The transverse-field Ising model on a 2×6 grid, at Γ = 1.5

With Pauli matrices on 12 sites, H = C − Γ Σ Xᵢ and C = Σ J ZᵢZⱼ over 16 bonds:
J = 2 on 1–2, 1–7, 5–6, 6–12, 7–8, 11–12
J = 1 on 2–3, 3–9, 4–5, 4–10, 8–9, 10–11
J = −1 on 2–8, 3–4, 5–11, 9–10
Bound the lowest energy E₀.

Bounds are rounded outwards (lower ones down, upper ones up), and the values g(b) are rounded down before they are summed. Errors come from the printed bounds.

C is least, −18, in 2 configurations, such as {1,3,4,6,8,11} down, which frustrates 2–8, 5–11. So −18 − 12×1.5 = −36 ≤ E₀ ≤ −18. Give each site half of its bonds' energy, of size at most ½Σ|J|. Xᵢ anticommutes with that, so E₀ ≥ −4×√(1.5² + 1.5²) − 8×√(1.5² + 2²) ≥ −28.486.

No off-diagonal element is positive, so E₀ ≥ min Hψ/ψ over configurations, for any ψ > 0 (Barta). Take ψ = r^(C/2) with r = 0.751. If flipping site i raises C by 2bᵢ, then Hψ/ψ = Σ g(bᵢ) with g(b) = −b/2 − 1.5×0.751ᵇ, which is at least −2.478 at b = 4, −2.136 at 3, −1.847 at 2, −1.627 at 1, −1.5 at 0, −1.498 at −1, −1.66 at −2, −2.042 at −3, −2.716 at −4. The worst configuration at each value of C:
C | configurations | down spins of the worst | Hψ/ψ
−18 | 2 | {1,3,4,6,8,11} | 4g(4) + 4g(3) + 4g(2) ≥ −25.844
−14 | 30 | {1,3,4,6,8} | 4g(4) + 3g(3) + 2g(2) + g(1) + g(0) + g(−2) ≥ −24.801
−12 | 40 | {1,3,6,8,11} | 4g(4) + g(3) + 3g(2) + 2g(1) + g(0) + g(−3) ≥ −24.385
−10 | 188 | {2,5,7,9,10} | 2g(4) + 4g(3) + 3g(2) + g(0) + g(−2) + g(−4) ≥ −24.917
−8 | 304 | {1,3,4,6,8,9} | 4g(4) + g(3) + g(2) + g(1) + 2g(0) + g(−1) + g(−2) + g(−3) ≥ −23.722
−6 | 324 | {1,3,4,8} | 2g(4) + 3g(3) + 2g(2) + g(1) + g(0) + g(−2) + 2g(−4) ≥ −25.277
−4 | 344 | {2,5,7,9} | 2g(4) + g(3) + 3g(2) + 2g(1) + g(0) + g(−3) + 2g(−4) ≥ −24.861
−2 | 480 | {1,3,4} | 2g(4) + 2g(3) + 2g(1) + 2g(0) + 2g(−2) + 2g(−4) ≥ −24.234
0 | 672 | {1,3,8} | 2g(4) + g(3) + 2g(2) + g(1) + g(−1) + 2g(−2) + g(−3) + 2g(−4) ≥ −24.705
2 | 480 | {3,4,8} | 3g(3) + g(2) + g(1) + 2g(0) + 2g(−2) + 3g(−4) ≥ −24.35
4 | 344 | {1,2,3,8} | 2g(4) + g(3) + g(0) + 2g(−1) + 3g(−2) + g(−3) + 2g(−4) ≥ −24.042
6 | 324 | {3,4} | 2g(3) + 2g(1) + 2g(0) + 2g(−2) + 4g(−4) ≥ −24.71
8 | 304 | {1,3,4,7,8,9} | g(3) + g(2) + g(1) + 2g(0) + g(−1) + g(−2) + g(−3) + 4g(−4) ≥ −24.674
10 | 188 | {1,2,3,5,7,9} | 2g(2) + 2g(0) + 2g(−1) + 2g(−3) + 4g(−4) ≥ −24.638
12 | 40 | {1,2,3,7,8} | g(3) + g(0) + 2g(−1) + 3g(−2) + g(−3) + 4g(−4) ≥ −24.518
14 | 30 | {1,2,3,7,9} | g(2) + g(0) + g(−1) + 2g(−2) + 3g(−3) + 4g(−4) ≥ −25.155
18 | 2 | {1,2,3,7,8,9} | 4g(−2) + 4g(−3) + 4g(−4) ≥ −25.672
So Barta's bound is E₀ ≥ −25.844.

The eigenvector certifies −23.37555 ≤ E₀ ≤ −23.37554. It has mean X ≈ 0.67, and weight ≈ 0.20 on the 2 minima of C. Optimized Barta and Rayleigh bounds, with sizes counted after symmetry, and errors from that upper end relative to the 5.37554 that it gains below −18:
  log ψ ∝ C (1 parameter): −25.812 (45%) and −22.927 (8.3%)
  a weight per bond (6 parameters): −25.491 (39%) and −23.050 (6.1%)
  + ZᵢZⱼ at distance 2 (11 parameters, 0.1 s): −24.051 (13%) and −23.286 (1.7%)
  + all ZᵢZⱼ (21 parameters, 0.1 s): −23.765 (7.2%) and −23.353 (0.42%)
  + any function of each bᵢ (23 parameters, 0.2 s): −23.656 (5.2%) and −23.358 (0.33%)
Minimizing ⟨H⟩ subject only to ⟨O†O⟩ ≥ 0 needs no enumeration. It gives −24.061 (13%; 66 moments) with O spanned by 1 and single Paulis, −24.061 (13%; 135 moments) with bond ZZ too and −23.457 (1.5%; 819 moments, 0.7 s) with all bond strings.

The two simple lower bounds at other fields, each retuned, with wC shared out among the sites and the rest bounded by C's minimum:
Γ | w | anticommutation ≥ | r | Barta ≥ | E₀ ≤
0.25 | 0.2 | −19.74 | 0.47 | −18.38 | −18.13
1 | 0.8 | −24.95 | 0.681 | −21.98 | −20.23
3 | 1 | −42.27 | 0.853 | −40.54 | −38.73
10 | 1 | −122.04 | 0.9515 | −121.46 | −120.84